Lower bounds from spin-reflection positivity for a pentagonal bipyramid in the attractive Hubbard model

The seven sites have one orbital each, and the 15 bonds are 1–2–3–4–5–6, 1–5, 1–6, 1–7, 2–6, 2–7, 3–6, 3–7, 4–6, 4–7 and 5–7. The Hamiltonian is H = −t Σ hᵢⱼ + U Σ nᵢ↑nᵢ↓, where hᵢⱼ = Σσ (c†ᵢσ cⱼσ + h.c.) hops along a bond. Here t = 1 and U = −1, so energies are in units of t.

E(N) is the lowest energy of this finite lattice model with N electrons. We certify E(6) and its even neighbours.

Bounds are rounded outwards (lower ones down, upper ones up), unless marked ≈. Differences and percentages come from the printed numbers.

Every multiplet of 6 electrons has a state with three of each spin. Its amplitudes form a 35×35 matrix W, indexed by the up and down occupations a and b. H acts as L(W) = TW + WT + D∘W, where T is the one-body operator for three spinless fermions, ∘ multiplies entries and D(a, b) = −a·b. So D is minus a Gram matrix.

Replacing a Hermitian W by |W| can't raise that term and changes no other, so some lowest state has W₀ ⪰ 0 (Lieb). If W ≻ 0 and L(W) ⪰ eW, then E(6) tr(W₀W) = tr(W₀L(W)) ≥ e tr(W₀W). This matrix form of Barta's bound needs only 35×35 factorizations for 1,225 amplitudes. The one-electron levels are −4.317, −0.618 (twice), 0, 1.618 (twice) and 2.317. W = 1 has L(W) = 2T − 3, so the lowest three give e ≈ 2×(−5.553) − 3 = −14.106. The best determinant found gives −12.58060 and a converged Lanczos vector −12.65092. Errors below are measured from the latter, as shares of the correlation energy between the two, 0.07032.

The matrix exp(−βT) is a number-projected BCS state, and multiplying its entries by exp(−gD), a Gutzwiller factor, keeps it positive. With tr W² = 1 and δ = 10⁻⁷ added to the diagonal, the largest e and the Rayleigh quotient bracket E(6) (a dash is below −100):

β | g = 0 | g = 0.05 | g = 0.1 | g = 0.2 | g = 0.3
0.3 | [−13.16, −10.0] | [−13.18, −9.9] | [−13.21, −9.7] | [−13.26, −9.3] | [−13.31, −8.9]
0.5 | [−12.96, −11.4] | [−12.95, −11.3] | [−12.97, −11.1] | [−13.02, −10.9] | [−13.09, −10.5]
0.7 | [−30, −11.92] | [−12.95, −11.87] | [−12.84, −11.81] | [−12.89, −11.6] | [−12.97, −11.3]
1.5 | [–, −12.36] | [−27, −12.39] | [−14.2, −12.40] | [−12.720, −12.36] | [−12.82, −12.24]
3 | [–, −12.52] | [−47, −12.565] | [−25, −12.588] | [−22.4, −12.580] | [−19.6, −12.50]
10 | [–, −12.571] | [–, −12.611] | [−64, −12.634] | [−35, −12.630] | [−26, −12.558]

The best lower bound here, at β = 1.5 and g = 0.2, errs by 98%, and the best upper bound, at β = 10 and g = 0.1, by 24%. The latter state's own lower bound is worse than that of W = 1. Lanczos vectors grown from W = 1 needn't be positive, so δ is tuned for their lower bounds.

steps | least eigenvalue of W | δ | E(6) ≥ | error | E(6) ≤ | error
4 | −0.04 | 0.1 | −12.97 | 454% | −11.651 | >1000%
8 | −0.02 | 0.1 | −12.77 | 169% | −12.554 | 138%
12 | −5×10⁻⁴ | 0.001 | −12.703 | 74% | −12.65091 | 0.014%

After 30 Lanczos steps, W's eigenvalues begin 0.993, 0.056, 0.056, 0.056 and 0.056. With δ = 10⁻⁷ it proves −12.65093 ≤ E(6) ≤ −12.65092, in <0.01 s. Other sectors go the same way.

N | size of W | free electrons | E(N) ≥ | E(N) ≤ | E(N) − E(N − 2)
2 | 7 | −8.634 | −8.7930 | −8.7929 | –
4 | 21 | −9.870 | −10.7415 | −10.7414 | [−1.9486, −1.9484]
6 | 35 | −11.106 | −12.6510 | −12.6509 | [−1.9096, −1.9094]
8 | 35 | −11.106 | −13.5130 | −13.5129 | [−0.8621, −0.8619]
10 | 21 | −7.870 | −11.7315 | −11.7314 | [1.7814, 1.7816]

So at N = 6 the next pair costs 1.0473 to 1.0477 more than the last, against 1.236 for free electrons.